An exotic atom with one K⁻ and two π⁻ around a charge 12

One K⁻ and two π⁻, with masses rounded to 7/2 and 1, move in the continuum around a fixed point charge, with Coulomb forces alone: H = Σ (pᵢ²/(2mᵢ) − 12/rᵢ) + Σ 1/rᵢⱼ. The π⁻ are bosons. Bound the lowest energy E.

Final and intermediate bounds are rounded outwards (lower ones down, upper ones up). Gaps come from the printed bounds.

1. No repulsion. The 1s orbitals have exponents 42 and 12 and energies −252 and −72, so E ≥ −252 − 2·72 = −396.

2. Pair projections. By Cauchy–Schwarz, 1/rᵢⱼ is at least 1/⟨rᵢⱼ⟩ times the projector on both being in 1s. For 1s exponents a and b, ⟨r⟩ = 3/(2a) + 3/(2b) − (3a² + 7ab + 3b²)/(2(a + b)³). With lengths in units of 1/12:
K⁻π⁻: ⟨r⟩ = 3/7 + 3/2 − (3·(7/2)² + 7·(7/2) + 3·1²)/(2·(9/2)³) ≤ 1.577, and 12/1.577 ≥ 7.609
π⁻π⁻: ⟨r⟩ = 35/16 ≤ 2.188, and 12/2.188 ≥ 5.484
Leaving 1s costs at least 189 for K⁻ and 54 for π⁻. The projectors commute, so it's enough to list the extra energy by how many of each species stay in 1s:
(1, 2): 2·7.609 + 5.484 = 20.702
(1, 1): 54 + 7.609 = 61.609
(0, 2): 189 + 5.484 = 194.484
In all other cases the excitations alone cost more than the first row. The least is at (1, 2), so E ≥ −396 + 20.702 ≥ −375.30.

3. A trial state. The orbital e^(−ar) has ⟨p²⟩ = a² and ⟨1/r⟩ = a, and repels e^(−br) by ab(a² + 3ab + b²)/(a + b)³. Use e^(−42r) for K⁻ and e^(−11r) for π⁻.
K⁻: 42²/7 − 12·42 = −252
π⁻: 11²/2 − 12·11 = −71.5
K⁻π⁻: ⟨1/r⟩ = 42·11·(42² + 3·42·11 + 11²)/53³ ≤ 10.151
π⁻π⁻: ⟨1/r⟩ = 5·11/8 = 6.875
E ≤ −252 − 2·71.5 + 2·10.151 + 6.875 ≤ −367.82.

Result: −375.30 ≤ E ≤ −367.82. The gap is 26.5% of the trial energy's rise above step 1, 28.18. The trial orbitals correspond to charges of about 12.0 for K⁻ and 11.0 for π⁻. Each particle outside 1s adds at least 40.9 in step 2, where (1, 1) is the cheapest of all cases, so their mean number in the ground state is at most 7.48/40.9 ≤ 0.19.

Second case. Two K⁻ and one π⁻, with masses rounded to 7/2 and 1, move in the continuum around a fixed point charge, with Coulomb forces alone: H = Σ (pᵢ²/(2mᵢ) − 8/rᵢ) + Σ 1/rᵢⱼ. The K⁻ are bosons.

1. No repulsion. The 1s orbitals have exponents 28 and 8 and energies −112 and −32, so E ≥ −2·112 − 32 = −256.

2. Pair projections. With lengths in units of 1/8:
K⁻K⁻: ⟨r⟩ = 35/(16·(7/2)) = 0.625, and 8/0.625 = 12.8
K⁻π⁻: ⟨r⟩ = 3/7 + 3/2 − (3·(7/2)² + 7·(7/2) + 3·1²)/(2·(9/2)³) ≤ 1.577, and 8/1.577 ≥ 5.072
Leaving 1s costs at least 84 for K⁻ and 24 for π⁻.
(2, 1): 12.8 + 2·5.072 = 22.944
(2, 0): 24 + 12.8 = 36.8
(1, 1): 84 + 5.072 = 89.072
In all other cases the excitations alone cost more than the first row. The least is at (2, 1), so E ≥ −256 + 22.944 ≥ −233.06.

3. A trial state. Use e^(−27r) for K⁻ and e^(−6r) for π⁻.
K⁻: 27²/7 − 8·27 ≤ −111.85
π⁻: 6²/2 − 8·6 = −30
K⁻K⁻: ⟨1/r⟩ = 5·27/8 = 16.875
K⁻π⁻: ⟨1/r⟩ = 27·6·(27² + 3·27·6 + 6²)/33³ ≤ 5.640
E ≤ −2·111.85 − 30 + 16.875 + 2·5.640 ≤ −225.54.

Result: −233.06 ≤ E ≤ −225.54. The gap is 24.7% of the trial energy's rise above step 1, 30.46. The trial orbitals correspond to charges of about 7.71 for K⁻ and 6.00 for π⁻.

Third case. Two K⁻ and one π⁻, with masses rounded to 7/2 and 1, move in the continuum around a fixed point charge, with Coulomb forces alone: H = Σ (pᵢ²/(2mᵢ) − 10/rᵢ) + Σ 1/rᵢⱼ. The K⁻ are bosons.

1. No repulsion. The 1s orbitals have exponents 35 and 10 and energies −175 and −50, so E ≥ −2·175 − 50 = −400.

2. Pair projections. With lengths in units of 1/10:
K⁻K⁻: ⟨r⟩ = 35/(16·(7/2)) = 0.625, and 10/0.625 = 16
K⁻π⁻: ⟨r⟩ = 3/7 + 3/2 − (3·(7/2)² + 7·(7/2) + 3·1²)/(2·(9/2)³) ≤ 1.577, and 10/1.577 ≥ 6.341
Leaving 1s costs at least 131.25 for K⁻ and 37.5 for π⁻.
(2, 1): 16 + 2·6.341 = 28.682
(2, 0): 37.5 + 16 = 53.5
(1, 1): 131.25 + 6.341 = 137.591
In all other cases the excitations alone cost more than the first row. The least is at (2, 1), so E ≥ −400 + 28.682 ≥ −371.32.

3. A trial state. Use e^(−34r) for K⁻ and e^(−8r) for π⁻.
K⁻: 34²/7 − 10·34 ≤ −174.85
π⁻: 8²/2 − 10·8 = −48
K⁻K⁻: ⟨1/r⟩ = 5·34/8 = 21.25
K⁻π⁻: ⟨1/r⟩ = 34·8·(34² + 3·34·8 + 8²)/42³ ≤ 7.475
E ≤ −2·174.85 − 48 + 21.25 + 2·7.475 = −361.5.

Result: −371.32 ≤ E ≤ −361.5. The gap is 25.5% of the trial energy's rise above step 1, 38.5. The trial orbitals correspond to charges of about 9.71 for K⁻ and 8.00 for π⁻. Each particle outside 1s adds at least 24.8 in step 2, where (2, 0) is the cheapest of all cases, so their mean number in the ground state is at most 9.82/24.8 ≤ 0.40.